Raising a lower bound a few operators at a time: 7 electrons in 5 orbitals of the radical anion of ketene with its H4–C1–C2–O dihedral at 70°

C₂H₂O⁻, the radical anion of ketene (SMILES C=C=O, with its heavy atoms numbered from the left), turned about its C1–C2 bond so that the dihedral H4–C1–C2–O is 70° (from 0°). Bond lengths in Å: C1–C2 1.33; C2–O 1.27; C1–H4 1.11. We keep 7 electrons in 5 delocalized ROHF/cc-pVDZ orbitals of the doublet, named by their main parts, and freeze the other 16. Filled in the mean field: 1 = σ(C1–H4), 2 = p(O) + π(C1–C2), 3 = p(O) − π(C1–C2). Half filled: 4 = π*(C2–O). Empty: 5 = σ*(C1–H4).

Let a_p and b_p remove an up and a down electron from orbital p, and E_pq = a_p†a_q + b_p†b_q. Then H = Σ h_pq E_pq + ½ Σ (pq|rs) (E_pq E_rs − δ_qr E_ps) is defined by these rounded integrals, with h_pq = h_qp and (pq|rs) = (qp|rs) = (rs|pq). Any others are set to zero. That can drop small repulsion integrals, apart from their mean field, which we add to h. With that and the rounding, this H is only a model of the active space. Energies are in millihartree.
h11 = −2525, h22 = −2282, h33 = −2137, h44 = −1979, h55 = −1702, h12 = 3, h13 = 5, h14 = 63, h15 = −242, h23 = 50, h24 = 29, h25 = 14, h34 = −7, h35 = 11, h45 = −14
(11|11) = 659, (11|22) = 232, (11|33) = 366, (11|44) = 273, (11|55) = 613, (22|22) = 535, (22|33) = 365, (22|44) = 394, (22|55) = 241, (33|33) = 408, (33|44) = 342, (33|55) = 378, (44|44) = 479, (44|55) = 288, (55|55) = 624
(13|13) = 24, (14|14) = 18, (15|15) = 144, (23|23) = 114, (24|24) = 32, (34|34) = 26, (35|35) = 16, (45|45) = 21
(11|12) = −20, (11|14) = 38, (11|15) = 12, (11|23) = −77, (11|34) = −45, (11|35) = −13, (11|45) = −44, (22|12) = 14, (22|14) = −21, (22|15) = 29, (22|23) = 116, (22|24) = 20, (22|34) = 46, (22|35) = 10, (22|45) = 34, (33|14) = −11, (33|15) = 74, (33|23) = −20, (33|24) = 9, (33|34) = −10, (33|45) = 9, (44|12) = 7, (44|14) = −37, (44|15) = 33, (44|24) = −37, (44|25) = −11, (44|34) = 37, (44|35) = 10, (44|45) = 45, (55|12) = −17, (55|13) = −7, (55|14) = 32, (55|15) = 23, (55|23) = −80, (55|34) = −42, (55|35) = −15, (55|45) = −38
(12|13) = −8, (12|23) = 8, (12|34) = 6, (12|45) = 6, (13|14) = −8, (13|35) = 15, (14|15) = −22, (14|24) = 7, (14|34) = −6, (14|35) = −7, (14|45) = −11, (15|23) = −24, (15|25) = −6, (15|34) = −12, (15|35) = −6, (15|45) = 22, (23|24) = 30, (23|25) = 8, (23|34) = 32, (23|35) = 7, (23|45) = 9, (24|25) = 6, (24|45) = −9, (34|45) = 13

E₀ is the lowest energy of this finite-basis H for N↑ = 4 up and N↓ = 3 down electrons. Write u_p = a_p†a_p and d_p = b_p†b_p for the occupations. ⟨H⟩ is linear in the moments, the expectation values of normal-ordered products, which make up the reduced density matrices (RDMs). As H is real, we can take the state to be real, so that a product and its adjoint have the same moment. Minimizing ⟨H⟩ over all values of the moments that meet a chosen set of necessary conditions is a semidefinite program, and gives a lower bound (the variational 2-RDM method, or bootstrap).

The N-representability conditions that we impose are:
- Sum rules: ⟨(N↑ − 4)X⟩ = ⟨(N↓ − 3)X⟩ = 0, where X is 1, a_p†a_q or b_p†b_q.
- Box bounds: a product of occupations has a moment between 0 and 1, and any other moment is within ±0.5.
- ⟨A†A⟩ ≥ 0 for each single operator A that is a product of one or two creators or annihilators.
- The square O†O has ⟨O†O⟩ ≥ 0 for every real combination O of the operators in a chosen basis, so that their moment matrix ⟨A†B⟩ is positive semidefinite. It has a block for each way of changing N↑ and N↓: a†a (with b†b and 1), a†b, b†a, aa, ba, bb, a†a†, a†b†, b†b†, a, b, a† and b†. Complete blocks give the P (pair), Q (hole pair) and G (particle–hole) conditions.

This H is small enough to diagonalize, so we do that first. To make a trial state, we take the main kets of the exact lowest state, and optimize and round their amplitudes. This trial state, which we don't normalize, gives an upper bound. In its kets, pq creates the singlet pair a_p†b_q† + a_q†b_p†, pp creates a_p†b_p†, and a lone p creates a_p†.
ψ = 500|11 22 33 4⟩ − 42|22 33 55 4⟩ − 9|22 33 44 5⟩ + 9|22 33 55 1⟩ − 7|22 33 45 1⟩ + 6|11 22 45 3⟩ − 5|11 22 34 5⟩ − 5|11 22 55 4⟩ − 4|11 22 44 3⟩ + 4|13 22 44 5⟩ + 3|11 24 33 5⟩ − 3|15 22 33 4⟩ + 2|11 33 44 5⟩ − 2|11 33 45 2⟩ − 2|12 33 55 4⟩ − 2|13 22 55 4⟩
Its energy is U ≈ −8761.034, and its correlation energy, counted from its first ket, is 14.0. The orbitals hold 1.98, 2.00, 2.00, 1.00 and 0.02 electrons. By the gap we mean U minus the lower bound, and by a gain or loss a rise or fall of the lower bound. We also solve with complete blocks beforehand, and use that bound and E₀ to judge our progress and decide when to stop.

We start with an empty basis. The bound is then −13844.

At each step we look for single operators or small groups that would rule out the current minimizer, and shortlist them, mainly by cheap estimates that use ψ. We try each candidate by solving again, and keep the one that raises the bound most per operator. Those that we show or work through are picked afterwards: the winner, and a sample that favours large gains and violations. Choices are made before rounding, and ties or very near ties are broken arbitrarily. Gains, losses and computed bounds follow from the rounded gaps, so a very small gain or loss shows as zero. Moments, matrix entries, weights and other diagnostics are each rounded from unrounded values, so they can disagree in the last digits, or show as zero when small. Numbers are computed in floating point unless they are called proved. Proved bounds are rounded outwards, and the windows between them come from the printed numbers. By the minimizer we mean the optimal moments, taken near their analytic centre if they aren't unique.

Step 1. The gap is 5083. We try 12 candidates, and show 6.
Gains from some candidates: a1†a5 and b1†b5 → 144; a1†b1 and a5†b5 → 144; b1†a1 and b5†a5 → 144; b5a1 and b1a5 → 144; a2†b2†, a2†b3† and a3†b2† → 479; b2†b3†, b2†b4† and b3†b4† → 198.
A larger group can help where its members can't. So when progress is slow, we may also add many of a block's operators at once, and repeatedly drop those that the certificate needs least. Of the groups along the way that are small enough for one step (never over 14) and keep over 15% of the gain that the pruning starts with, we take the one that gains most per operator. Blocks that are hardly violated or lack fewer than four operators are left out. A dash means that the operators added gain too little to be worth pruning, or that pruning left no such group.
block | lowest eigenvalue if complete | missing operators | gain from all | group left by pruning | its gain | per operator
a†a | −10 | 51 | 5082 | 1, a1†a5, a2†a3, a2†a4, a5†a1, u5, d1, b1†b5, b2†b3, b3†b2, d3, d4, b4†b5, d5 | 1758 | 126
a†b | −3.1 | 25 | 4072 | a1†b1, a1†b5, a2†b2, a2†b3, a2†b4, a3†b2, a3†b3, a4†b1, a4†b2, a4†b4, a4†b5, a5†b1, a5†b5 | 1867 | 144
b†a | −3.1 | 25 | 3049 | b1†a1, b1†a5, b2†a1, b2†a2, b2†a3, b2†a5, b3†a1, b3†a2, b3†a3, b3†a5, b4†a1, b4†a5, b5†a1, b5†a5 | 1536 | 110
aa | −2.0 | 10 | 395 | – | – | –
ba | −4.0 | 25 | 2959 | b1a1, b5a1, b2a2, b3a2, b4a2, b5a2, b2a3, b3a3, b5a3, b2a4, b4a4, b5a4, b1a5, b5a5 | 1302 | 93
bb | −2.3 | 10 | 476 | b2b1, b3b1, b4b1, b5b1, b5b2, b5b3, b5b4 | 361 | 52
a†a† | −2.6 | 10 | 395 | – | – | –
a†b† | −4.3 | 25 | 4154 | a1†b1†, a1†b5†, a2†b2†, a2†b3†, a2†b4†, a3†b2†, a3†b3†, a3†b4†, a4†b2†, a4†b3†, a4†b4†, a4†b5†, a5†b1†, a5†b5† | 2457 | 176
b†b† | −2.6 | 10 | 559 | b2†b3†, b2†b4†, b3†b4† | 198 | 66
a | −0.093 | 5 | 21 | – | – | –
b | −0.28 | 5 | 44 | – | – | –
a† | −0.41 | 5 | 154 | – | – | –
b† | −0.52 | 5 | 96 | – | – | –
We keep a1†b1†, a1†b5†, a2†b2†, a2†b3†, a2†b4†, a3†b2†, a3†b3†, a3†b4†, a4†b2†, a4†b3†, a4†b4†, a4†b5†, a5†b1† and a5†b5†.

The dual solution is a certificate: it writes ⟨H⟩ as the bound plus nonnegative terms, such as weighted squares. A term's slack is its value in ψ, so the slacks add up to the gap and show where the bound, or ψ, falls short. In a tight certificate, an operator's square can therefore have a large weight only if the operator nearly annihilates ψ. A certificate's split into squares isn't unique, so squares that we quote in different places can come from different splits.

Step 2. The gap is 2626. We try 18 candidates.
The off-diagonal moments that lower the minimizer's energy most, relative to ψ, are ⟨b1†b5⟩ = 0.28 (0.01 in ψ; coefficient −484 in ⟨H⟩, counting every term with this moment), ⟨a1†a5⟩ = 0.17 (−0.01 in ψ; coefficient −484 in ⟨H⟩) and ⟨d5a2†a3⟩ = 0.5 (0.00 in ψ; coefficient −160 in ⟨H⟩).
As a check, we then solve for each operator not yet in block a†b†, with these gains: a1†b2† → 63; a1†b3† → 52; a1†b4† → 193; a2†b1† → 64; a2†b5† → 153; a3†b1† → 53; a3†b5† → 112; a4†b1† → 181; a5†b2† → 93; a5†b3† → 75; a5†b4† → 175.
The best of these is also the best of our candidates. We keep a1†b4†, which puts a pair into σ(C1–H4) and π*(C2–O). Since a1†b4† puts an electron into the nearly full σ(C1–H4), it nearly annihilates ψ, and its square averages to only 0.0071 there. The new certificate has a1†b4† in the square of a1†b4† + 0.17 a1†b1† − 0.15 a1†b5† − 0.08 a4†b4† + …, with weight 345, and its cross terms with a1†b4† supply −52 of the coefficient −74 of ⟨d4a1†a4⟩ in ⟨H⟩.

Step 3. The gap is 2433. We try 17 candidates, and show 10.
(a) The minimizer has ⟨u4b1†b4⟩ = 0.5 (0.00 in ψ; coefficient −74 in ⟨H⟩), ⟨b1†b4⟩ = −0.25 (0.00 in ψ; coefficient 126 in ⟨H⟩), ⟨u4⟩ = 0.98, ⟨d1⟩ = 0.99, ⟨d4⟩ = 0.01, ⟨u4d1⟩ = 0.97 and ⟨u4d4⟩ = 0.01. For O = a4†b1† − a4†b4†,
⟨O†O⟩ = [1 − ⟨u4⟩ − ⟨d1⟩ + ⟨u4d1⟩] + [1 − ⟨u4⟩ − ⟨d4⟩ + ⟨u4d4⟩] − 2[⟨u4b1†b4⟩ − ⟨b1†b4⟩] = 0.00 + 0.02 − 1.50 = −1.48, against less than 0.01 in ψ.
Adding a4†b1† would constrain ⟨d1a4†a5⟩, ⟨d1a1†a4⟩, ⟨a1†b5†b1a4⟩, ⟨a4†b1†b5a5⟩ and 7 more, whose box-bound terms have slack 57 + 49 + 22 + 21 + 72 = 221. It gains 200.
(b) The minimizer has ⟨u5b1†b2⟩ = 0.5 (0.00 in ψ; coefficient −34 in ⟨H⟩). For A = a5†b1† and B = a5†b2†,
⟨A†A⟩ = 1 − ⟨u5⟩ − ⟨d1⟩ + ⟨u5d1⟩ = 0.00
⟨A†B⟩ = −⟨b1†b2⟩ + ⟨u5b1†b2⟩ = 0.62, ⟨B†B⟩ = 1 − ⟨u5⟩ − ⟨d2⟩ + ⟨u5d2⟩ = 0
So O = A − B has ⟨O†O⟩ = −1.2, against less than 0.01 in ψ.
Adding a5†b2† would constrain ⟨d2a4†a5⟩, ⟨u5b1†b2⟩, ⟨d2a3†a5⟩, ⟨a4†b3†b2a5⟩ and 5 more, whose box-bound terms have slack 21 + 16 + 11 + 9 + 36 = 93. It gains 93.
Gains from other candidates: u5 and b1†b4 → 53; b1a5 and b4a5 → 54; a2†a3†, a2†a4† and a3†a4† → 185; a3†b1† → 65; a3†b1†, a3†b5† and a5†b3† → 328; a3†b5† → 85; a5†b3† → 88; a5†b4† → 159.
We keep a4†b1†, which puts a pair into σ(C1–H4) and π*(C2–O). Since a4†b1† puts an electron into the nearly full σ(C1–H4), it nearly annihilates ψ, and its square averages to only 0.0005 there. The new certificate has a4†b1† in the square of a4†b1† − 0.26 a5†b1† + 0.17 a1†b1† − 0.05 a4†b4† + …, with weight 295, and its cross terms with a4†b1† supply −32 of the coefficient −74 of ⟨u4b1†b4⟩ in ⟨H⟩.

Step 4. The gap is 2233. We try 15 candidates, and show 11.
Terms with most slack, taking at most one from each block: 106(0.5 + ⟨u5b1†b4⟩) has 53; 97(0.5 + ⟨u4a2†a3⟩) has 49.
(a) The minimizer has ⟨d4a2†a5⟩ = 0.5 (0.00 in ψ; coefficient −22 in ⟨H⟩) and ⟨d4a4†a5⟩ = −0.5 (0.00 in ψ; coefficient 90 in ⟨H⟩). For A = a2†b4†, B = a4†b4† and C = a5†b4†,
⟨A†A⟩ = 1 − ⟨u2⟩ − ⟨d4⟩ + ⟨u2d4⟩ = 0
⟨A†B⟩ = −⟨a2†a4⟩ + ⟨d4a2†a4⟩ = 0.00, ⟨B†B⟩ = 1 − ⟨u4⟩ − ⟨d4⟩ + ⟨u4d4⟩ = 0.02
⟨A†C⟩ = −⟨a2†a5⟩ + ⟨d4a2†a5⟩ = 0.67, ⟨B†C⟩ = −⟨a4†a5⟩ + ⟨d4a4†a5⟩ = −0.67, ⟨C†C⟩ = 1 − ⟨u5⟩ − ⟨d4⟩ + ⟨u5d4⟩ = 0.96
So O = A − B − 0.9C has ⟨O†O⟩ = −1.6, against 0.79 in ψ.
Adding a5†b4† would constrain ⟨u5b1†b4⟩, ⟨u5b4†b5⟩, ⟨a1†b5†b4a5⟩, ⟨a1†b1†b4a5⟩ and 8 more, whose box-bound terms have slack 53 + 47 + 22 + 21 + 91 = 234. It gains 161.
(b) The minimizer has ⟨a2†b5†b2a3⟩ = −0.5 (0.00 in ψ; coefficient 16 in ⟨H⟩) and ⟨u2b3†b5⟩ = −0.5 (−0.01 in ψ; coefficient 20 in ⟨H⟩). For A = a2†b5†, B = a2†b3† and C = a3†b2†,
⟨A†A⟩ = 1 − ⟨u2⟩ − ⟨d5⟩ + ⟨u2d5⟩ = 0
⟨A†B⟩ = −⟨b3†b5⟩ + ⟨u2b3†b5⟩ = −0.50, ⟨B†B⟩ = 1 − ⟨u2⟩ − ⟨d3⟩ + ⟨u2d3⟩ = 0
⟨A†C⟩ = ⟨a2†b5†b2a3⟩ = −0.5, ⟨B†C⟩ = ⟨a2†b3†b2a3⟩ = 0, ⟨C†C⟩ = 1 − ⟨u3⟩ − ⟨d2⟩ + ⟨u3d2⟩ = 0
So O = A + 0.7B + 0.7C has ⟨O†O⟩ = −1.4, against less than 0.01 in ψ.
Adding a2†b5† would constrain ⟨u2b4†b5⟩, ⟨u2b3†b5⟩, ⟨d5a1†a2⟩, ⟨a2†b5†b4a3⟩ and 6 more, whose box-bound terms have slack 25 + 15 + 12 + 9 + 42 = 103. It gains 118.
(c) The minimizer has ⟨d5a1†a3⟩ = 0.5 (0.00 in ψ; coefficient −14 in ⟨H⟩), ⟨a1†a3⟩ = −0.17 (0.00 in ψ; coefficient 10 in ⟨H⟩), ⟨u1⟩ = 0.99, ⟨u3⟩ = 1.00, ⟨d5⟩ = 0.00, ⟨u1d5⟩ = 0.00 and ⟨u3d5⟩ = 0.00. For O = a1†b5† − a3†b5†,
⟨O†O⟩ = [1 − ⟨u1⟩ − ⟨d5⟩ + ⟨u1d5⟩] + [1 − ⟨u3⟩ − ⟨d5⟩ + ⟨u3d5⟩] − 2[⟨d5a1†a3⟩ − ⟨a1†a3⟩] = 0.01 + 0.00 − 1.34 = −1.33, against less than 0.01 in ψ.
Adding a3†b5† would constrain ⟨d5a3†a5⟩, ⟨a3†b5†b4a4⟩, ⟨a3†b5†b1a4⟩, ⟨a2†b4†b5a3⟩ and 5 more, whose box-bound terms have slack 15 + 13 + 12 + 9 + 33 = 82. It gains 98.
Gains from other candidates: u5 and b1†b4 → 51; b1a5 and b4a5 → 51; a2†a3†, a2†a4† and a3†a4† → 186; a1†b2† → 85; a1†b3†, a3†b5† and a5†b3† → 341; a3†b1†, a3†b5† and a5†b3† → 348; a5†b2† → 82; a5†b3† → 91.
We keep a5†b4†, which puts a pair into π*(C2–O) and σ*(C1–H4).

In tables, O combines the new operators, and perhaps some already in the basis, so that its square has a negative average at the minimizer.

Step 5. The gap is 2072. We try 15 candidates, and show 7.
The minimizer has ⟨u4a2†a3⟩ = −0.5 (0.00 in ψ; coefficient 0 in ⟨H⟩) and ⟨u2a3†a4⟩ = −0.5 (0.00 in ψ; coefficient 32 in ⟨H⟩). For A = a2†a3†, B = a2†a4† and C = a3†a4†,
⟨A†A⟩ = 1 − ⟨u2⟩ − ⟨u3⟩ + ⟨u2u3⟩ = 0
⟨A†B⟩ = −⟨a3†a4⟩ + ⟨u2a3†a4⟩ = −0.67, ⟨B†B⟩ = 1 − ⟨u2⟩ − ⟨u4⟩ + ⟨u2u4⟩ = 0
⟨A†C⟩ = ⟨a2†a4⟩ − ⟨u3a2†a4⟩ = −0.67, ⟨B†C⟩ = −⟨a2†a3⟩ + ⟨u4a2†a3⟩ = −0.67, ⟨C†C⟩ = 1 − ⟨u3⟩ − ⟨u4⟩ + ⟨u3u4⟩ = 0
So O = A + B + C has ⟨O†O⟩ = −4.0, against 0 in ψ.
Adding a2†a3†, a2†a4† and a3†a4† would constrain ⟨u4a2†a3⟩, ⟨u2a3†a4⟩ and ⟨u3a2†a4⟩, whose box-bound terms have slack 49 + 38 + 16 = 103. They gain 185.
Other candidates:
add | O | ⟨O†O⟩ | in ψ | gain
a2†a4, a3†a4 | a2†a4 − a3†a4 | −1.0 | <0.01 | 49
a1†b2† | a1†b2† − a4†b2† | −2.0 | <0.01 | 85
a1†b3†, a3†b1†, a3†b5†, a5†b3† | a1†b3† + a5†b3† + 0.9 a3†b1† + 0.9 a3†b5† | −5.8 | <0.01 | 524
a2†b5† | a2†b5† + 0.7 a3†b4† + 0.7 a4†b2† | −1.4 | <0.01 | 114
a3†b1† | a3†b1† − 0.7 a1†b4† − 0.7 a5†b1† | −1.4 | <0.01 | 73
a5†b3† | a5†b1† − a5†b3† | −1.5 | <0.01 | 107
We keep a1†b3†, a3†b1†, a3†b5† and a5†b3†.

Step 6. The gap is 1548. We try 12 candidates.
Terms with most slack: 106(0.5 + ⟨d2b3†b4⟩) has 54; 106(0.5 + ⟨u2a3†a4⟩) has 53.
Off the diagonal, the energy is lowered most by ⟨b1†b5⟩ = 0.25 (0.01 in ψ; coefficient −484 in ⟨H⟩), ⟨d5a2†a3⟩ = 0.5 (0.00 in ψ; coefficient −160 in ⟨H⟩) and ⟨d5b2†b3⟩ = 0.5 (0.00 in ψ; coefficient −160 in ⟨H⟩).
As a check, we then solve for each operator not yet in block a†b†, with these gains: a1†b2† → 155; a2†b1† → 151; a2†b5† → 126; a5†b2† → 124.
The best of these is also the best of our candidates. We keep a1†b2†, which puts a pair into σ(C1–H4) and p(O) + π(C1–C2). The new certificate has a1†b2† in the square of a1†b2† − 0.04 a4†b2† + 0.03 a2†b2† − 0.03 a1†b1† + …, with weight 888, and its cross terms with a1†b2† supply 73 of the coefficient 126 of ⟨a1†a4⟩ in ⟨H⟩.

Step 7. The gap is 1393. We try 12 candidates, and show 9.
The minimizer has ⟨u2a3†a4⟩ = −0.5 (0.00 in ψ; coefficient 32 in ⟨H⟩), ⟨u3⟩ = 1.00, ⟨u4⟩ = 0.97, ⟨u2u3⟩ = 1.00, ⟨u2u4⟩ = 0.97 and ⟨a3†a4⟩ = 0.00. For O = a2†a3 − a2†a4,
⟨O†O⟩ = [⟨u3⟩ − ⟨u2u3⟩] + [⟨u4⟩ − ⟨u2u4⟩] − 2[⟨a3†a4⟩ − ⟨u2a3†a4⟩] = 0.00 + 0.00 − 1.00 = −1.00, against less than 0.01 in ψ.
Adding a2†a3 and a2†a4 would constrain ⟨u2a3†a4⟩, whose box-bound term has slack 53. They gain 53.
Other candidates:
add | O | ⟨O†O⟩ | in ψ | gain
a3†a2, a4†a2 | a3†a2 − a4†a2 | −1.0 | <0.01 | 52
b2†b3, b2†b4 | b2†b3 − b2†b4 | −1.4 | <0.01 | 62
b2†a3, b2†a5 | b2†a3 − b2†a5 | −1.9 | <0.01 | 16
a2†a3†, a2†a4† | a2†a3† + a2†a4† | −1.0 | 0 | 53
a2†b1† | a2†b1† + a3†b1† | −1.3 | <0.01 | 142
a2†b5† | a2†b5† + 0.7 a3†b2† − 0.7 a5†b1† | −1.4 | <0.01 | 127
a5†b2† | a3†b2† + a5†b2† | −1.9 | <0.01 | 157
b2†b3†, b2†b4† | b2†b3† + b2†b4† | −1.4 | <0.01 | 62
We keep a5†b2†, which puts a pair into p(O) + π(C1–C2) and σ*(C1–H4). The new certificate has a5†b2† in the square of a5†b2† + 0.18 a5†b3† − 0.08 a5†b1† − 0.06 a1†b3† + …, with weight 378, and its cross terms with a5†b2† supply all of the coefficient −48 of ⟨a1†b3†b2a5⟩ in ⟨H⟩.

Step 8. The gap is 1236. We try 12 candidates, and show 9.
(a) The minimizer has ⟨d4b2†b3⟩ = −0.5 (0.00 in ψ; coefficient 0 in ⟨H⟩), ⟨d4⟩ = 0.07, ⟨d2d4⟩ = 0.07 and ⟨d3d4⟩ = 0.02. For O = b2†b4 − b3†b4,
⟨O†O⟩ = [⟨d4⟩ − ⟨d2d4⟩] + [⟨d4⟩ − ⟨d3d4⟩] + 2⟨d4b2†b3⟩ = 0.00 + 0.05 − 1.00 = −0.95, against 0.001 in ψ.
Adding b2†b4 and b3†b4 would constrain ⟨d4b2†b3⟩, whose box-bound term has slack 69. They gain 65.
(b) The minimizer has ⟨d1a2†a3⟩ = −0.50 (0.00 in ψ; coefficient −154 in ⟨H⟩), ⟨a2†a3⟩ = 0.17 (0.00 in ψ; coefficient 100 in ⟨H⟩), ⟨u2⟩ = 1.00, ⟨u3⟩ = 1.00, ⟨d1⟩ = 0.99, ⟨u2d1⟩ = 0.99 and ⟨u3d1⟩ = 0.99. For O = a2†b1† + a3†b1†,
⟨O†O⟩ = [1 − ⟨u2⟩ − ⟨d1⟩ + ⟨u2d1⟩] + [1 − ⟨u3⟩ − ⟨d1⟩ + ⟨u3d1⟩] + 2[⟨d1a2†a3⟩ − ⟨a2†a3⟩] = 0.00 + 0.00 − 1.34 = −1.34, against less than 0.01 in ψ.
Adding a2†b1† would constrain ⟨a2†b1†b5a3⟩, ⟨a1†b3†b1a2⟩, ⟨a2†b1†b2a3⟩, ⟨a2†b1†b4a4⟩ and 3 more, whose box-bound terms have slack 24 + 8 + 8 + 7 + 10 = 57. It gains 142.
Gains from other candidates: b2†b3 and d4 → 64; b3†b2 and d4 → 54; b4b2 and b4b3 → 64; a2†a3†, a2†a4† and a3†a4† → 171; a2†b5† → 130; b2†b3†, b2†b4† and b3†b4† → 157; b2†b4† and b3†b4† → 72.
We keep a2†b1†, which puts a pair into σ(C1–H4) and p(O) + π(C1–C2).

Step 9. The gap is 1094. We try 12 candidates, and show 7.
Terms with most slack: 138(0.5 + ⟨d4b2†b3⟩) has 69; 106(0.5 + ⟨d2b3†b4⟩) has 54; 106(0.5 + ⟨u2a3†a4⟩) has 53.
Off the diagonal, the energy is lowered most by ⟨b1†b5⟩ = 0.25 (0.01 in ψ; coefficient −484 in ⟨H⟩), ⟨d5b2†b3⟩ = 0.5 (0.00 in ψ; coefficient −160 in ⟨H⟩) and ⟨u5a2†a3⟩ = 0.5 (0.00 in ψ; coefficient −160 in ⟨H⟩).
The minimizer has ⟨d2b3†b4⟩ = −0.5 (0.01 in ψ; coefficient 32 in ⟨H⟩) and ⟨d4b2†b3⟩ = −0.5 (0.00 in ψ; coefficient 0 in ⟨H⟩). For A = b2†b3†, B = b2†b4† and C = b3†b4†,
⟨A†A⟩ = 1 − ⟨d2⟩ − ⟨d3⟩ + ⟨d2d3⟩ = 0
⟨A†B⟩ = −⟨b3†b4⟩ + ⟨d2b3†b4⟩ = −0.70, ⟨B†B⟩ = 1 − ⟨d2⟩ − ⟨d4⟩ + ⟨d2d4⟩ = 0
⟨A†C⟩ = ⟨b2†b4⟩ − ⟨d3b2†b4⟩ = −0.59, ⟨B†C⟩ = −⟨b2†b3⟩ + ⟨d4b2†b3⟩ = −0.52, ⟨C†C⟩ = 1 − ⟨d3⟩ − ⟨d4⟩ + ⟨d3d4⟩ = 0
So O = A + B + 0.9C has ⟨O†O⟩ = −3.4, against less than 0.01 in ψ.
Adding b2†b3†, b2†b4† and b3†b4† would constrain ⟨d4b2†b3⟩, ⟨d2b3†b4⟩ and ⟨d3b2†b4⟩, whose box-bound terms have slack 69 + 54 + 23 = 146. They gain 156.
Other candidates:
add | O | ⟨O†O⟩ | in ψ | gain
b2†b4, b3†b4 | b2†b4 − b3†b4 | −0.93 | 0.001 | 64
b3†b2, d4 | b3†b2 + d4 | −0.87 | 0.003 | 53
b4b2, b4b3 | b4b2 + b4b3 | −0.91 | 0.002 | 62
a2†a3†, a2†a4†, a3†a4† | a3†a4† + 0.9 a2†a3† + 0.9 a2†a4† | −3.2 | 0 | 169
a2†b5† | a2†b5† + 0.7 a3†b2† + 0.7 a4†b2† | −1.4 | <0.01 | 165
b2†b4†, b3†b4† | b2†b4† + b3†b4† | −1.0 | <0.01 | 71
We keep a2†b5†, which puts a pair into p(O) + π(C1–C2) and σ*(C1–H4).

Step 10. The gap is 929. We try 12 candidates, and show 10.
(a) The minimizer has ⟨d2b3†b4⟩ = −0.5 (0.01 in ψ; coefficient 32 in ⟨H⟩) and ⟨d2b1†b4⟩ = 0.5 (0.00 in ψ; coefficient −42 in ⟨H⟩). For A = b2†b3†, B = b2†b4† and C = b1†b2†,
⟨A†A⟩ = 1 − ⟨d2⟩ − ⟨d3⟩ + ⟨d2d3⟩ = 0
⟨A†B⟩ = −⟨b3†b4⟩ + ⟨d2b3†b4⟩ = −0.75, ⟨B†B⟩ = 1 − ⟨d2⟩ − ⟨d4⟩ + ⟨d2d4⟩ = 0
⟨A†C⟩ = ⟨b1†b3⟩ − ⟨d2b1†b3⟩ = −0.49, ⟨B†C⟩ = ⟨b1†b4⟩ − ⟨d2b1†b4⟩ = −0.54, ⟨C†C⟩ = 1 − ⟨d1⟩ − ⟨d2⟩ + ⟨d1d2⟩ = 0
So O = A + B + 0.9C has ⟨O†O⟩ = −3.4, against less than 0.01 in ψ.
Adding b1†b2†, b2†b3† and b2†b4† would constrain ⟨d2b3†b4⟩, ⟨d2b1†b4⟩ and ⟨d2b1†b3⟩, whose box-bound terms have slack 54 + 10 + 7 = 71. They gain 85.
(b) The minimizer has ⟨d2b3†b4⟩ = −0.5 (0.01 in ψ; coefficient 32 in ⟨H⟩) and ⟨d4b2†b3⟩ = −0.5 (0.00 in ψ; coefficient 0 in ⟨H⟩). For A = b2†b3†, B = b2†b4† and C = b3†b4†,
⟨A†A⟩ = 1 − ⟨d2⟩ − ⟨d3⟩ + ⟨d2d3⟩ = 0
⟨A†B⟩ = −⟨b3†b4⟩ + ⟨d2b3†b4⟩ = −0.75, ⟨B†B⟩ = 1 − ⟨d2⟩ − ⟨d4⟩ + ⟨d2d4⟩ = 0
⟨A†C⟩ = ⟨b2†b4⟩ − ⟨d3b2†b4⟩ = −0.59, ⟨B†C⟩ = −⟨b2†b3⟩ + ⟨d4b2†b3⟩ = −0.53, ⟨C†C⟩ = 1 − ⟨d3⟩ − ⟨d4⟩ + ⟨d3d4⟩ = 0
So O = A + B + 0.9C has ⟨O†O⟩ = −3.5, against less than 0.01 in ψ.
Adding b2†b3†, b2†b4† and b3†b4† would constrain ⟨d4b2†b3⟩, ⟨d2b3†b4⟩ and ⟨d3b2†b4⟩, whose box-bound terms have slack 69 + 54 + 23 = 146. They gain 161.
(c) The minimizer has ⟨d4b2†b3⟩ = −0.5 (0.00 in ψ; coefficient 0 in ⟨H⟩), ⟨d2d4⟩ = 0.09 and ⟨d3d4⟩ = 0.02. For O = b4b3 + 0.9 b4b2,
⟨O†O⟩ = ⟨d3d4⟩ + 0.81⟨d2d4⟩ + 1.8⟨d4b2†b3⟩ = 0.02 + 0.07 − 0.90 = −0.81, against 0.002 in ψ.
Adding b4b2 and b4b3 would constrain ⟨d4b2†b3⟩, whose box-bound term has slack 69. They gain 62.
Gains from other candidates: a2†a4 and a3†a4 → 69; a4†a2 and a4†a3 → 64; b1†b4, b1†b5 and b3†b4 → 61; b2†b3 and d4 → 63; b2†b4 and b3†b4 → 64; a2†a4† and a3†a4† → 69; b2†b4† and b3†b4† → 72.
We keep b2†b3†, b2†b4† and b3†b4†. The new certificate has b3†b4† in the square of b3†b4† + 0.86 b2†b4† + 0.29 b2†b3†, with weight 80, and its cross terms with b3†b4† supply all of the coefficient −46 of ⟨d3b2†b4⟩ in ⟨H⟩.

Step 11. The gap is 768. We try 13 candidates, and show 10.
(a) The minimizer has ⟨u4a2†a3⟩ = −0.5 (0.00 in ψ; coefficient 0 in ⟨H⟩), ⟨u2⟩ = 1.00, ⟨u3⟩ = 1.00, ⟨u4⟩ = 0.97, ⟨u2u4⟩ = 0.97, ⟨u3u4⟩ = 0.97 and ⟨a2†a3⟩ = 0.00. For O = a2†a4† + a3†a4†,
⟨O†O⟩ = [1 − ⟨u2⟩ − ⟨u4⟩ + ⟨u2u4⟩] + [1 − ⟨u3⟩ − ⟨u4⟩ + ⟨u3u4⟩] + 2[⟨u4a2†a3⟩ − ⟨a2†a3⟩] = 0.00 + 0.00 − 1.00 = −1.00, against 0 in ψ.
Adding a2†a4† and a3†a4† would constrain ⟨u4a2†a3⟩, whose box-bound term has slack 69. They gain 69.
(b) The minimizer has ⟨d4b1†b3⟩ = −0.5 (0.00 in ψ; coefficient 12 in ⟨H⟩). For A = b1†b4† and B = b3†b4†,
⟨A†A⟩ = 1 − ⟨d1⟩ − ⟨d4⟩ + ⟨d1d4⟩ = 0
⟨A†B⟩ = −⟨b1†b3⟩ + ⟨d4b1†b3⟩ = −0.50, ⟨B†B⟩ = 1 − ⟨d3⟩ − ⟨d4⟩ + ⟨d3d4⟩ = 0
So O = A + B has ⟨O†O⟩ = −1.0, against 0.01 in ψ.
Adding b1†b4† would constrain ⟨d4b1†b3⟩ and ⟨b1†b4†b3b2⟩, whose box-bound terms have slack 7 + 6 = 13. It gains 13.
(c) The minimizer has ⟨b2†b4†b5b3⟩ = −0.5 (0.00 in ψ; coefficient 18 in ⟨H⟩), ⟨d2⟩ = 1.00, ⟨d3⟩ = 1.00, ⟨d4⟩ = 0.02, ⟨d5⟩ = 0.00, ⟨d2d4⟩ = 0.02 and ⟨d3d5⟩ = 0. For O = b2†b4† + b3†b5†,
⟨O†O⟩ = [1 − ⟨d2⟩ − ⟨d4⟩ + ⟨d2d4⟩] + [1 − ⟨d3⟩ − ⟨d5⟩ + ⟨d3d5⟩] + 2⟨b2†b4†b5b3⟩ = 0.00 + 0.00 − 1.00 = −1.00, against less than 0.01 in ψ.
Adding b3†b5† would constrain ⟨d3b4†b5⟩, ⟨b2†b4†b5b3⟩ and ⟨d3b2†b5⟩, whose box-bound terms have slack 22 + 9 + 5 = 36. It gains 24.
Gains from other candidates: a2†a4 and a3†a4 → 69; a4†a2 and a4†a3 → 63; b4b2 and b5b2 → 40; b1†b2† → 18; b1†b2†, b1†b3† and b2†b5† → 119; b1†b3† → 7; b1†b5† → 13.
We keep b1†b2†, b1†b3† and b2†b5†.

Step 12. The gap is 649. We try 13 candidates, and show 9.
Terms with most slack: 138(0.5 + ⟨u4a2†a3⟩) has 69; 106(0.5 + ⟨u2a3†a4⟩) has 53.
Off the diagonal, the energy is lowered most by ⟨u5a2†a3⟩ = 0.5 (0.00 in ψ; coefficient −160 in ⟨H⟩), ⟨u3a1†a5⟩ = −0.5 (−0.01 in ψ; coefficient 118 in ⟨H⟩), ⟨d3b1†b5⟩ = −0.47 (0.01 in ψ; coefficient 118 in ⟨H⟩) and ⟨u4b4†b5⟩ = −0.5 (0.00 in ψ; coefficient 90 in ⟨H⟩).
add | O | ⟨O†O⟩ | in ψ | gain
a2†a3, a2†a4 | a2†a3 − a2†a4 | −1.0 | <0.01 | 53
a2†a4, a3†a4 | a2†a4 − a3†a4 | −1.0 | <0.01 | 69
a4†a2, a4†a3 | a4†a2 − a4†a3 | −1.0 | <0.01 | 65
b4b3, b5b3 | b4b3 + b5b3 | −1.0 | <0.01 | 31
a2†a4†, a3†a4† | a2†a4† + a3†a4† | −1.0 | 0 | 69
b1†b4† | b1†b4† + b2†b4† | −1.0 | 0.01 | 35
b1†b5† | b1†b2† + b1†b5† | −1.0 | <0.01 | 36
b3†b5† | b1†b2† + b3†b5† | −1.0 | <0.01 | 54
b4†b5† | b1†b3† + 0.4 b4†b5† | −0.24 | 0.16 | 13
We keep b3†b5†, which puts a pair into p(O) − π(C1–C2) and σ*(C1–H4). The new certificate has b3†b5† in the square of b3†b5† + 0.96 b3†b4† + 0.74 b1†b2† − 0.46 b1†b3† + …, with weight 32, and its cross terms with b3†b5† supply all of the coefficient 48 of ⟨b1†b2†b5b3⟩ in ⟨H⟩.

Step 13. The gap is 595. We try 13 candidates, and show 9.
add | O | ⟨O†O⟩ | in ψ | gain
a2†a3, a2†a4 | a2†a3 − a2†a4 | −1.0 | <0.01 | 53
a2†a4, a3†a4 | a2†a4 − a3†a4 | −1.0 | <0.01 | 69
a3†a2, a4†a2 | a3†a2 − a4†a2 | −1.0 | <0.01 | 52
b4a4, b5a4 | b4a4 + b5a4 | −1.0 | <0.01 | 62
a1†a2†, a2†a3†, a2†a4† | a1†a2† + a2†a3† + a2†a4† | −3.0 | 0 | 70
a2†a4†, a3†a4† | a2†a4† + a3†a4† | −1.0 | 0 | 69
b1†b4† | b1†b4† + b2†b4† | −1.0 | 0.01 | 47
b1†b5† | b1†b5† + b2†b4† | −1.0 | <0.01 | 43
b4†b5† | b1†b3† − b3†b5† + 0.7 b4†b5† | −0.92 | 0.50 | 19
We keep b1†b4†, which puts a pair into σ(C1–H4) and π*(C2–O).

Step 14. The gap is 548. We try 12 candidates, and show 7.
(a) The minimizer has ⟨b1†b5†b4b2⟩ = −0.5 (0.00 in ψ; coefficient 12 in ⟨H⟩), ⟨d1⟩ = 0.99, ⟨d2⟩ = 1.00, ⟨d4⟩ = 0.01, ⟨d5⟩ = 0.00, ⟨d1d5⟩ = 0.00 and ⟨d2d4⟩ = 0.01. For O = b1†b5† + b2†b4†,
⟨O†O⟩ = [1 − ⟨d1⟩ − ⟨d5⟩ + ⟨d1d5⟩] + [1 − ⟨d2⟩ − ⟨d4⟩ + ⟨d2d4⟩] + 2⟨b1†b5†b4b2⟩ = 0.01 + 0.00 − 1.00 = −0.99, against less than 0.01 in ψ.
Adding b1†b5† would constrain ⟨b1†b5†b4b3⟩ and ⟨b1†b5†b4b2⟩, whose box-bound terms have slack 7 + 6 = 13. It gains 85.
(b) The minimizer has ⟨b1†b3†b5b4⟩ = −0.5 (0.00 in ψ; coefficient 10 in ⟨H⟩) and ⟨d4b2†b5⟩ = 0.5 (0.00 in ψ; coefficient −4 in ⟨H⟩). For A = b1†b3†, B = b2†b4† and C = b4†b5†,
⟨A†A⟩ = 1 − ⟨d1⟩ − ⟨d3⟩ + ⟨d1d3⟩ = 0.00
⟨A†B⟩ = ⟨b1†b3†b4b2⟩ = 0.00, ⟨B†B⟩ = 1 − ⟨d2⟩ − ⟨d4⟩ + ⟨d2d4⟩ = 0
⟨A†C⟩ = ⟨b1†b3†b5b4⟩ = −0.5, ⟨B†C⟩ = ⟨b2†b5⟩ − ⟨d4b2†b5⟩ = −0.48, ⟨C†C⟩ = 1 − ⟨d4⟩ − ⟨d5⟩ + ⟨d4d5⟩ = 0.98
So O = A + B + 0.7C has ⟨O†O⟩ = −0.89, against 0.49 in ψ.
Adding b4†b5† would constrain ⟨d4b3†b5⟩, ⟨b1†b3†b5b4⟩ and ⟨d4b2†b5⟩, whose box-bound terms have slack 10 + 5 + 2 = 17. It gains 15.
(c) The minimizer has ⟨u4b4†b5⟩ = −0.5 (0.00 in ψ; coefficient 90 in ⟨H⟩), ⟨u4d4⟩ = 0.01 and ⟨u4d5⟩ = 0.00. For O = b4a4 + b5a4,
⟨O†O⟩ = ⟨u4d4⟩ + ⟨u4d5⟩ + 2⟨u4b4†b5⟩ = 0.01 + 0.00 − 1.00 = −0.99, against less than 0.01 in ψ.
Adding b4a4 and b5a4 would constrain ⟨u4b4†b5⟩, whose box-bound term has slack 62. They gain 62.
Gains from other candidates: a2†a4 and a3†a4 → 69; a1†a2†, a2†a3† and a2†a4† → 70; a2†a3† and a2†a4† → 53; a2†a4† and a3†a4† → 69.
We keep b1†b5†, which puts a pair into σ(C1–H4) and σ*(C1–H4). The new certificate has b1†b5† in the square of b1†b4† − 0.49 b1†b5† + 0.16 b1†b3† − 0.11 b3†b4† + …, with weight 130, and its cross terms with b1†b5† supply −20 of the coefficient −26 of ⟨d1b3†b5⟩ in ⟨H⟩.

Step 15. The gap is 463. We try 13 candidates, and show 9.
Slack in each block or other part of the certificate, leaving out any that rounds to zero: box bounds 438, a†b† 24, b†b† 1.
(a) The minimizer has ⟨u4a2†a3⟩ = −0.5 (0.00 in ψ; coefficient 0 in ⟨H⟩), ⟨u2⟩ = 1.00, ⟨u3⟩ = 1.00, ⟨u4⟩ = 0.97, ⟨u2u4⟩ = 0.97, ⟨u3u4⟩ = 0.97 and ⟨a2†a3⟩ = 0.00. For O = a2†a4† + a3†a4†,
⟨O†O⟩ = [1 − ⟨u2⟩ − ⟨u4⟩ + ⟨u2u4⟩] + [1 − ⟨u3⟩ − ⟨u4⟩ + ⟨u3u4⟩] + 2[⟨u4a2†a3⟩ − ⟨a2†a3⟩] = 0.00 + 0.00 − 1.00 = −1.00, against 0 in ψ.
Adding a2†a4† and a3†a4† would constrain ⟨u4a2†a3⟩, whose box-bound term has slack 69. They gain 69.
(b) The minimizer has ⟨u1a4†a5⟩ = 0.5 (0.00 in ψ; coefficient −44 in ⟨H⟩) and ⟨a1†a3†a4a2⟩ = −0.5 (0.00 in ψ; coefficient 12 in ⟨H⟩). For A = a1†a4, B = a1†a5 and C = a2†a3,
⟨A†A⟩ = ⟨u4⟩ − ⟨u1u4⟩ = 0.01
⟨A†B⟩ = ⟨a4†a5⟩ − ⟨u1a4†a5⟩ = −0.54, ⟨B†B⟩ = ⟨u5⟩ − ⟨u1u5⟩ = 0.01
⟨A†C⟩ = −⟨a1†a3†a4a2⟩ = 0.5, ⟨B†C⟩ = −⟨a1†a3†a5a2⟩ = 0.5, ⟨C†C⟩ = ⟨u3⟩ − ⟨u2u3⟩ = 0.00
So O = A + B − C has ⟨O†O⟩ = −3.1, against 0.01 in ψ.
Adding a1†a4, a1†a5 and a2†a3 would constrain ⟨u1a4†a5⟩, ⟨a1†a3†a5a2⟩ and ⟨a1†a3†a4a2⟩, whose box-bound terms have slack 31 + 24 + 6 = 61. They gain 62.
(c) For O = a4†a2 − a4†a3,
⟨O†O⟩ = [⟨u2⟩ − ⟨u2u4⟩] + [⟨u3⟩ − ⟨u3u4⟩] − 2[⟨a2†a3⟩ − ⟨u4a2†a3⟩] = 0.03 + 0.03 − 1.00 = −0.94, against 0.002 in ψ.
Adding a4†a2 and a4†a3 would constrain ⟨u4a2†a3⟩, whose box-bound term has slack 69. They gain 64.
Gains from other candidates: a1†a4, a1†a5 and a3†a4 → 51; a2†a4 and a3†a4 → 69; a3†a2 and a4†a2 → 53; a5a1 and a5a4 → 21; a2†a3† and a2†a4† → 53; b4†b5† → 6.
We keep a2†a4† and a3†a4†.

With 36 operators added, the bound is −9155 and the gap is 394. We stop here to keep the program small.

Gains from completing one block: a†a → 394; a†b → 24; b†a → 0; aa → 231; ba → 23; bb → 6; a†a† → 365; b†b† → 6.
Completing every block, which gives all of P, Q and G, would leave a gap of 0.062. Adding the T1 and T2 conditions as well, ⟨O†O + OO†⟩ ≥ 0 for every cubic O, would leave 0.057.

To see which of the first 14 choices still matter, we take each out of the final basis in turn:
operators | gain when added | loss if removed now
a1†b1†, a1†b5†, a2†b2†, a2†b3†, a2†b4†, a3†b2†, a3†b3†, a3†b4†, a4†b2†, a4†b3†, a4†b4†, a4†b5†, a5†b1†, a5†b5† | 2457 | 3472
a1†b4† | 193 | 249
a4†b1† | 200 | 279
a5†b4† | 161 | 186
a1†b3†, a3†b1†, a3†b5†, a5†b3† | 524 | 721
a1†b2† | 155 | 154
a5†b2† | 157 | 122
a2†b1† | 142 | 132
a2†b5† | 165 | 190
b2†b3†, b2†b4†, b3†b4† | 161 | 210
b1†b2†, b1†b3†, b2†b5† | 119 | 187
b3†b5† | 54 | 95
b1†b4† | 47 | 89
b1†b5† | 85 | 85

The sum-of-squares certificate for the conditions that we chose, rounded to rational numbers and verified in exact arithmetic, proves E₀ ≥ −9155. These are some of its main squares:
weight | operator | slack
1320 | a2†b2† + 0.15 a2†b3† + 0.14 a3†b2† + 0.09 a3†b3† + … | 0.001
1224 | a1†b1† + 0.12 a5†b5† + … | 1
875 | a2†b1† − 0.06 a2†b4† − 0.03 a3†b5† + … | 0.001
773 | a2†b4† + 0.09 a3†b4† + 0.09 a2†b5† − 0.06 a4†b4† + … | 0.05
444 | b2†b4† + 0.18 b3†b4† + 0.13 b2†b3† + 0.07 b1†b2† + … | 0.01
133 | b1†b4† − 0.48 b1†b5† + 0.09 b3†b5† + 0.04 b2†b5† | 1
To see why a1†b1† and a5†b5† go together, note that a1†b1†|22 33 55 4⟩ = a5†b5†|11 22 33 4⟩. These kets have amplitudes −42 and 500 in ψ, so they cancel in a1†b1† + 0.084 a5†b5†. Its square averages to 0.00032 in ψ, against 0.0073 for a1†b1† alone.

With the trial state, we have proved −9155 ≤ E₀ ≤ −8761, a window of 394, or 28 times ψ's correlation energy. Our earlier diagonalization gave E₀ ≈ −8761.1, so the lower bound is off by 393.9 and the upper by 0.1.